Delsarte–Yudin bounds for 119 axes on ℝP³ with the Riesz repulsion 1/r⁴

N = 119 undirected axes in ℝ⁴ act as classical particles. Two at an angle θ have the distance r = sin θ. (As unit quaternions they are orientations of a rigid body, and θ is half the rotation angle.) The energy E sums 1/r⁴ over all 7021 pairs, and E₀ is its minimum.

Bounds are rounded outwards (lower ones down, upper ones up). Gaps come from the printed bounds, and shares of the gap are rounded so that they add up.

With t = cos²θ, a pair has f(t) = 1/(1 − t)². The zonal polynomials of ℝP³ are P₁ = (4t − 1)/3, P₂ = (16t² − 12t + 1)/5, P₃ = (64t³ − 80t² + 24t − 1)/7, P₄ = (256t⁴ − 448t³ + 240t² − 40t + 1)/9, P₅ = (1024t⁵ − 2304t⁴ + 1792t³ − 560t² + 60t − 1)/11, … By the addition theorem, each structure factor S_k = 1 + (2/119) Σ_pairs P_k(t) is a sum of squares. For h = Σ c_k P_k,
E = 7080.5 c₀ − 59.5 h(1) + Σ_pairs (f − h) + 59.5 Σ_(k≥1) c_k S_k,
so E₀ ≥ 7080.5 c₀ − 59.5 h(1) if h ≤ f and c₁, c₂, … ≥ 0.

Where should h touch f? The uniform moments are ⟨t^j⟩ = 1/4, 1/8, 5/64, 7/128, 21/512, 33/1024, 429/16384, … If S₁ to S_m vanished, a particle's 118 partners would have Σ t^j = 119⟨t^j⟩ − 1 = 115/4, 111/8, 531/64, 705/128, 1987/512, 2903/1024, 34667/16384, … up to j = m. Rule m, the Gauss or Radau quadrature for these sums, puts w partners at each root t of a polynomial. As f's derivatives are nonnegative, its Hermite interpolant there is an h ≤ f. Each has c_k ≥ 0, and proves E₀ ≥ 59.5 Σ w f. The last column is the rule's own 1 + Σ w P_(m+1)(t), which no real configuration can make negative. All entries are calculated from the unrounded t and w.
m | polynomial | t (w) | f(t) | lower bound | S_(m+1)
1 | 472t − 115 | 0.244 (118) | 1.748 | 12272 | −22
2 | t(230t − 111) | 0 (58.43), 0.483 (59.57) | 1.000, 3.736 | 16717 | −15
3 | 1744t² − 1248t + 99 | 0.091 (84.23), 0.625 (33.77) | 1.210, 7.101 | 20331 | −10
4 | t(528t² − 496t + 87) | 0 (38.3), 0.233 (58.23), 0.706 (21.47) | 1.000, 1.702, 11.57 | 22956 | −6.9
5 | 768t³ − 880t² + 240t − 9 | 0.044 (61.46), 0.351 (41.12), 3/4 (15.43) | 1.095, 2.377, 16.00 | 24505 | −3.8
6 | t(1008t³ − 1320t² + 470t − 39) | 0 (26.7), 0.119 (47.14), 0.422 (31.21), 0.768 (12.95) | 1.000, 1.289, 2.995, 18.58 | 25086 | 0.13
At m = 7, 8960t⁴ − 11648t³ + 4080t² − 320t − 1 has a root outside (0, 1). Rule 6 has S₈ = 8.7, S₉ = −4.4, S₁₀ = 0.87, S₁₁ = 0.92, S₁₂ = 1.1.

For an explicit h of degree 4, round the nodes to 0, 0.2, 0.2, 0.7, 0.7 (doubled where h is tangent). Calculated unrounded and shown to 5 decimals, f's divided differences are
order 0: 1, 1.5625, 1.5625, 11.11111, 11.11111
order 1: 2.8125, 3.90625, 19.09722, 74.07407
order 2: 5.46875, 30.38194, 109.9537
order 3: 35.59028, 159.14352
order 4: 176.50463
h = 1 + 2.8125t + 5.46875t(t − 0.2) + 35.59028t(t − 0.2)² + 176.50463t(t − 0.2)²(t − 0.7)
= 1 − 1.79977t + 47.71412t² − 158.56481t³ + 176.50463t⁴
= 3.77904 + 16.51042 P₁ + 21.9184 P₂ + 16.44106 P₃ + 6.20524 P₄.
Here f − h = t(t − 0.2)²(t − 0.7)² f⁽⁵⁾(ξ)/120 ≥ 0, h(1) = 64.8542 and E₀ ≥ 22898.

Rule 6 violates S₉ ≥ 0. Linear programs go further, with h ≤ f proved in interval arithmetic.
degree | k > 6 held at S_k ≈ 0 | nearest shells t (w) with w ≥ 0.01, uncertified | lower bound | next S_k ≤ −0.002 (k ≤ 22) | seconds
9 | 9 | 0.145 (40.29), 0.434 (29.24), 0.77 (12.69) | 25133 | S₁₀ = −3.6 | 0.07
10 | 9, 10 | 0.218 (23.57), 0.453 (25.37), 0.772 (12.35) | 25185 | S₁₁ = −2.3 | 0.06
11 | 9, 10, 11 | 0.298 (18.03), 0.475 (20.21), 0.774 (12.09) | 25218 | S₁₂ = −0.35 | 0.08
12 | 9, 10, 11, 12 | 0.311 (17.65), 0.479 (19.3), 0.774 (12.06) | 25221 | S₁₅ = −0.13 | 0.08
22 | 9, 10, 11, 12, 17, 18 | 0.314 (17.23), 0.48 (19.11), 0.774 (12.06) | 25222 | – | 0.1

The best of 1000 numerical descents has, numerically, 119 inequivalent sites, with t from 0 to 0.823. Its verified energy gives 25222 ≤ E₀ ≤ 25435. Relative to the upper bound, the gap is 52% at degree 1, 34% at 2, 20% at 3, 9.7% at 4, 3.7% at 5, 1.4% at 6, 1.2% at 9, 0.98% at 10, 0.85% at 11, 0.84% at 12 and 0.84% at 22.

Of the remaining gap of 213, Σ (f − h) supplies 57.3% (all shares are uncertified, and from unrounded values). Here the trial's pairs are assigned to the relaxed optimum's nearest shell in t:
r | partners, relaxed | partners, trial | share of gap
0.476 | 12.1 | 12.35 | 50.3%
0.721 | 19.1 | 18.55 | 6.7%
0.828 | 17.2 | 17.31 | 0.3%
0.926 | 17.8 | 17.04 | under 0.1%
0.950 | 19.7 | 18.62 | under 0.1%
0.992 | 21.5 | 19.53 | under 0.1%
1.000 | 10.6 | 14.59 | under 0.1%
The S_k supply 42.7%, with 5.0% from those that the next table leaves out. Forbidding P_k at degree 22 adds the last column to the relative gap. A 0 means zero within the solvers' tolerance.
k | c_k | relaxed S_k | trial S_k | share of gap | loss
1 | 23.7 | 0 | 0.00019 | 0.1% | 67%
2 | 36.4 | 0 | 0.0019 | 1.9% | 47%
4 | 25.8 | 0 | 0.0034 | 2.5% | 17%
5 | 13.1 | 0 | 0.0078 | 2.9% | 8.5%
6 | 3.84 | 0 | 0.049 | 5.3% | 2.2%
7 | 0 | 1.5 | 2.1 | 0% | 0
8 | 0 | 4.5 | 3.2 | 0% | 0
9 | 0.963 | 0 | 0.38 | 10.3% | 0.37%
10 | 1.17 | 0 | 0.25 | 8.1% | 0.32%
11 | 0.657 | 0 | 0.36 | 6.6% | 0.13%

No slack term can exceed the gap, so a ground state has every r ≥ 0.23 (by interval bounds on the last f − h; the trial's least is 0.420) and S₁ ≤ 213/(59.5c₁) ≤ 0.16.